Lower bounds from spin-reflection positivity for an 11-site piece of the square lattice in the Hubbard model

The sites, with one orbital each, lie on a square grid:

     1   2
 3   4   5
 6   7   8   9  10
        11

The 13 nearest-neighbour bonds are 1–2, 3–4–5, 6–7–8–9–10, 1–4, 2–5, 3–6, 4–7, 5–8 and 8–11. The Hamiltonian is H = −t Σ hᵢⱼ + U Σ nᵢ↑nᵢ↓, where hᵢⱼ = Σσ (c†ᵢσ cⱼσ + h.c.) hops along a bond. Here t = 1 and U = 4, so energies are in units of t.

E(M) is the lowest energy of this finite lattice model with 11 electrons and Sᶻ = M, that is, with total spin at least M. We certify these energies and the spin gap.

Bounds are rounded outwards (lower ones down, upper ones up), unless marked ≈. Differences and percentages come from the printed numbers.

Sites 1, 3, 5, 7, 9 and 11 form one sublattice, against five in the other, and we start from half the difference, M = 1/2. Exchange particles and holes for the down spins, with a sign on one sublattice. A state becomes a 462×462 matrix W, indexed by the occupations a of six up electrons and b of six down holes. H acts as L(W) = TW + WT + D∘W, where T is the spinless hopping, ∘ multiplies entries, and D(a, b) = 24 − 4a·b. The cross term is minus a Gram matrix.

Replacing a Hermitian W by |W| can't raise that term and changes no other, so some lowest state has W₀ ⪰ 0 (Lieb). If W ≻ 0 and L(W) ⪰ eW, then E(1/2) tr(W₀W) = tr(W₀L(W)) ≥ e tr(W₀W). This matrix form of Barta's bound needs only 462×462 factorizations for 213,444 amplitudes. The one-electron levels are ±2.774, ±1.654, ±1.414, ±0.755 and 0 (three times). W = 1 has L(W) = 2T, so the lowest six give e ≈ 2×(−6.597) = −13.194. The best determinant found gives −5.62612 and a converged Lanczos vector −6.53087. Errors below are measured from the latter, as shares of the correlation energy between the two, 0.90475.

The matrix exp(−βT) is a projected spin-density-wave state, and multiplying its entries by exp(−gD), a Gutzwiller factor, keeps it positive. With tr W² = 1 and δ = 10⁻⁷ added to the diagonal, the largest e and the Rayleigh quotient bracket E(1/2) (a dash is below −100):

β | g = 0 | g = 0.05 | g = 0.1 | g = 0.2 | g = 0.3
0.3 | [−8.2, −5.2] | [−8.8, −4.7] | [−9.3, −4.2] | [−10.4, −3.1] | [−11.2, −2.2]
0.5 | [−24, −5.85] | [−8.1, −5.85] | [−7.9, −5.56] | [−9.2, −4.5] | [−10.2, −3.3]
0.7 | [−76, −5.64] | [−17, −6.06] | [−7.35, −6.09] | [−8.4, −5.3] | [−9.6, −4.1]
1.5 | [–, −4.2] | [−46, −5.3] | [−18, −6.05] | [−8.7, −6.20] | [−8.9, −5.3]
3 | [–, −3.5] | [−61, −4.8] | [−28, −5.67] | [−14.6, −6.18] | [−12.5, −5.4]
10 | [–, −3.3] | [−87, −4.6] | [−86, −5.55] | [–, −6.12] | [–, −5.4]

The best lower bound here, at β = 0.7 and g = 0.1, errs by 91%, and the best upper bound, at β = 1.5 and g = 0.2, by 37%. Lanczos vectors grown from W = 1 needn't be positive, so δ is tuned for their lower bounds.

steps | least eigenvalue of W | δ | E(1/2) ≥ | error | E(1/2) ≤ | error
4 | −0.01 | 0.03 | −8.16 | 180% | −5.732 | 88%
8 | −0.004 | 0.03 | −7.78 | 138% | −6.368 | 18%
12 | −0.007 | 0.03 | −9.71 | 351% | −6.494 | 4.1%
16 | −0.002 | 0.03 | −10.21 | 407% | −6.518 | 1.4%
24 | −2×10⁻⁵ | 0.003 | −8.09 | 172% | −6.53025 | 0.069%
32 | 4×10⁻⁵ | 10⁻⁴ | −6.73 | 22% | −6.53085 | 0.0022%

After 106 Lanczos steps, W's eigenvalues begin 0.645, 0.335, 0.268, 0.254 and 0.170. With δ = 10⁻⁹ it proves −6.53088 ≤ E(1/2) ≤ −6.53087, in 1.2 s. Other sectors go the same way.

M | size of W | free electrons | E(M) ≥ | E(M) ≤ | E(M) − E(M − 1)
1/2 | 462 | −13.194 | −6.5309 | −6.5308 | –
3/2 | 330 | −13.194 | −6.2215 | −6.2214 | [0.3093, 0.3095]
5/2 | 165 | −11.684 | −5.5741 | −5.5740 | [0.6473, 0.6475]
7/2 | 55 | −8.856 | −4.3662 | −4.3661 | [1.2078, 1.2080]
9/2 | 11 | −5.548 | −2.7461 | −2.7460 | [1.6200, 1.6202]
11/2 | 1 | 0.000 | 0.0000 | 0.0000 | [2.7460, 2.7461]

So the ground state is a doublet, and the lowest state of higher spin is 0.3093 to 0.3095 above it, against 0.000 for free electrons.